The lowest π level of charges 6 and −1 at R = 1.5, by local energies

In atomic units and in the 3D continuum, one electron has h = −∇²/2 − 6/r₁ + 1/r₂, with the two centres fixed 1.5 apart. Bound its lowest energy E with angular momentum 1 about the axis.

Final and intermediate bounds are rounded outwards (lower ones down, upper ones up), with their coefficients and those of P rounded in the safe direction. Gaps come from the printed bounds.

1. One centre. Dropping 1/r₂ leaves an atom, whose lowest level here has n = 2: E ≥ −6²/8 = −4.5.

2. Separation. Put ξ = (r₁ + r₂)/1.5, η = (r₂ − r₁)/1.5, x = (1 − η)/2 and ψ = ρe^(iφ)·(ξ + c)^σ·e^(βη − pξ)P(x), with σ = 7.5/(2p) − 2. Then hψ/ψ + 2p²/1.5² = (GP/P − f)/(2r₁r₂), where y = 1/(ξ + c),
f = σ[2pc + σ + 3 − 2(p(c² − 1) + c(σ + 1))y + (σ − 1)(c² − 1)y²] and GP = x(1 − x)(4(p² − β²)P + 4βP′ − P″) + (1 − 2x)((4β − 10.5)P − 2P′).
By Barta's inequality, P > 0 and GP ≥ P·max f prove that h, at angular momentum 1, is at least −2p²/R², with R the distance between the centres. P comes from the power series, and a polynomial is nonnegative on [0, 1] if its coefficients' running sums are. Here ρ and φ are cylindrical coordinates.
At p = 2.15, σ = 7.5/4.3 − 2 ≈ −0.25581, and c = 0.9 gives f ≤ −1.692 + 0.134y − 0.061y² ≤ −1.638 for 0 < y ≤ 1/1.9.
With β = 2.3, P = 1 has GP + 1.638P = 0.338 − 0.07x + 2.67x², with running sums 0.338, 0.268, 2.938.
So E ≥ −2·2.15²/1.5² = −1849/450 ≥ −4.10889.
At p = 2.101, σ = 7.5/4.202 − 2 ≈ −0.21514, and c = 0.86 gives f ≤ −1.3765 + 0.0551y − 0.0680y² ≤ −1.3653 for 0 < y ≤ 1/1.86.
With β = 2.5, P = 1 + 0.43x has GP + 1.3653P = 0.0053 + 0.048883x + 0.31562172x² + 3.15757428x³, with running sums 0.0053, 0.054183, 0.36980472, 3.527379.
So E ≥ −2·2.101²/1.5² ≥ −3.92374.
At p = 2.094, σ = 7.5/4.188 − 2 ≈ −0.20917, and c = 0.86 gives f ≤ −1.3371 + 0.0565y − 0.0658y² ≤ −1.3249 for 0 < y ≤ 1/1.86.
With β = 2, P = 1 − 0.588x + 0.029x² has GP + 1.3249P = 0.0009 + 0.0003028x + 0.039443828x² + 0.630775248x³ − 0.044640976x⁴, with running sums 0.0009, 0.0012028, 0.040646628, 0.671421876, 0.6267809.
So E ≥ −2·2.094²/1.5² ≥ −3.89764.
At p = 2.093, σ = 7.5/4.186 − 2 ≈ −0.20831, and c = 0.86 gives f ≤ −1.3314 + 0.0566y − 0.0655y² ≤ −1.3191 for 0 < y ≤ 1/1.86.
With β = 2, P = 1 − 0.591x + 0.021x² − 0.011x³ has GP + 1.3191P = 0.0011 + 0.0025079x + 0.003750864x² + 0.251818652x³ + 0.160276928x⁴ + 0.016748556x⁵, with running sums 0.0011, 0.0036079, 0.007358764, 0.259177416, 0.419454344, 0.4362029.
So E ≥ −2·2.093²/1.5² ≥ −3.89392.

3. A trial state. Take ρe^(iφ)·e^(−2.17ξ)Y with Y = 1 + 2.5η + 4η² + 2.8η³. The volume element is (ξ² − η²)dξ dη. So for charges Z₁ and Z₂ and a decay rate w in ξ, ⟨h⟩ = 2⟨w²(ξ² − 1) + (1 − η²)Y′²/Y² − R(Z₁ + Z₂)ξ − R(Z₁ − Z₂)η⟩/(R²⟨ξ² − η²⟩), with separate averages over ξ and η. The prefactor is harmonic, so it only changes the weights. The weight (ξ² − 1)e^(−4.34ξ) on ξ > 1 gives ⟨ξ⟩ = 87139/57939 and ⟨ξ²⟩ ≈ 2.386155. Also
Y² = 1 + 5η + 14.25η² + 25.6η³ + 30η⁴ + 22.4η⁵ + 7.84η⁶ and (1 − η²)Y′² = 6.25 + 40η + 99.75η² + 94.4η³ − 35.44η⁴ − 134.4η⁵ − 70.56η⁶.
The weight (1 − η²)Y² has mean 14269/3150 on |η| < 1, and gives ⟨η⟩ = 8948/14269, ⟨η²⟩ ≈ 0.4544053 and ⟨(1 − η²)Y′²/Y²⟩ ≈ 2.914346. So
⟨h⟩ ≈ 2(2.17²·1.386155 + 2.914346 − 7.5·1.503978 − 10.5·0.6270937)/(1.5²(2.386155 − 0.4544053)), and ⟨h⟩ ≤ −3.87568.

Result: −3.89392 ≤ E ≤ −3.87568. Relative to the trial state's total binding, 3.87568, the gaps are 16.1% (one centre), 6.0% (P of degree 0), 1.2% (P of degree 1), 0.57% (P of degree 2) and 0.47% (P of degree 3). Numerical separation gives −3.88934 (uncertified), 0.00458 above the lower bound and 0.01366 below the upper. At p = 2.093, the best functions of ξ and η would have max f ≈ −1.31946 and min GP/P ≈ −1.30958 (uncertified), where the proof has −1.3191 for both.
With the centres' own energy −6/1.5, the total lies between −7.89392 and −7.87568, at least 3.37568 below the separated limit −9/2.

Second case. One electron has h = −∇²/2 − 6/r₁ + 1/r₂, with the two centres fixed 2.2 apart.

1. One centre. As in the last case.

2. Separation. Put ξ = (r₁ + r₂)/2.2, η = (r₂ − r₁)/2.2, x = (1 − η)/2 and ψ = ρe^(iφ)·(ξ + c)^σ·e^(βη − pξ)P(x), with σ = 11/(2p) − 2. Then hψ/ψ + 2p²/2.2² = (GP/P − f)/(2r₁r₂), where y = 1/(ξ + c),
f = σ[2pc + σ + 3 − 2(p(c² − 1) + c(σ + 1))y + (σ − 1)(c² − 1)y²] and GP = x(1 − x)(4(p² − β²)P + 4βP′ − P″) + (1 − 2x)((4β − 15.4)P − 2P′).
At p = 3.18, σ = 11/6.36 − 2 ≈ −0.27044, and c = 0.9 gives f ≤ −2.286 + 0.029y − 0.065y² ≤ −2.282 for 0 < y ≤ 1/1.9.
With β = 3.3, P = 1 has GP + 2.282P = 0.082 + 1.2896x + 3.1104x², with running sums 0.082, 1.3716, 4.482.
So E ≥ −2·3.18²/2.2² ≥ −4.17868.
At p = 3.145, σ = 11/6.29 − 2 ≈ −0.25119, and c = 0.904 gives f ≤ −2.1187 + 0.0513y − 0.0574y² ≤ −2.1072 for 0 < y ≤ 1/1.904.
With β = 3.1, P = 1 − 0.45x has GP + 2.1072P = 0.0072 + 0.14586x + 1.250055x² + 0.505845x³, with running sums 0.0072, 0.15306, 1.403115, 1.90896.
So E ≥ −2·3.145²/2.2² ≥ −4.08721.
At p = 3.138, σ = 11/6.276 − 2 ≈ −0.24729, and c = 0.9 gives f ≤ −2.0775 + 0.0402y − 0.0586y² ≤ −2.0706 for 0 < y ≤ 1/1.9.
With β = 3, P = 1 − 0.665x + 0.072x² has GP + 2.0706P = 0.0006 + 0.000227x + 0.16897016x² + 1.258685712x³ − 0.243948672x⁴, with running sums 0.0006, 0.000827, 0.16979716, 1.428482872, 1.1845342.
So E ≥ −2·3.138²/2.2² ≥ −4.06903.

3. A trial state. Take ρe^(iφ)·e^(−3.23ξ)Y with Y = 1 + 3η + 6η² + 10η³ + 6.7η⁴. The weight (ξ² − 1)e^(−6.46ξ) on ξ > 1 gives ⟨ξ⟩ ≈ 1.3303480 and ⟨ξ²⟩ ≈ 1.8237449. Also
Y² = 1 + 6η + 21η² + 56η³ + 109.4η⁴ + 160.2η⁵ + 180.4η⁶ + 134η⁷ + 44.89η⁸ and (1 − η²)Y′² = 9 + 72η + 315η² + 808.8η³ + 1219.2η⁴ + 727.2η⁵ − 824.96η⁶ − 1608η⁷ − 718.24η⁸.
The weight (1 − η²)Y² has mean 12591/770 on |η| < 1, and gives ⟨η⟩ ≈ 0.72118533, ⟨η²⟩ ≈ 0.55520148 and ⟨(1 − η²)Y′²/Y²⟩ ≈ 4.7070518. So
⟨h⟩ ≈ 2(3.23²·0.8237449 + 4.7070518 − 11·1.3303480 − 15.4·0.72118533)/(2.2²(1.8237449 − 0.55520148)), and ⟨h⟩ ≤ −4.05195.

Result: −4.06903 ≤ E ≤ −4.05195. Relative to the trial state's total binding, 4.05195, the gaps are 11.1% (one centre), 3.1% (P of degree 0), 0.87% (P of degree 1) and 0.42% (P of degree 2). Numerical separation gives −4.06315 (uncertified). At p = 3.138, the best functions of ξ and η would have max f ≈ −2.07146 and min GP/P ≈ −2.05364 (uncertified), where the proof has −2.0706 for both.
With the centres' own energy −6/2.2, the total lies between −6.79631 and −6.77922, at least 2.27922 below the separated limit −9/2.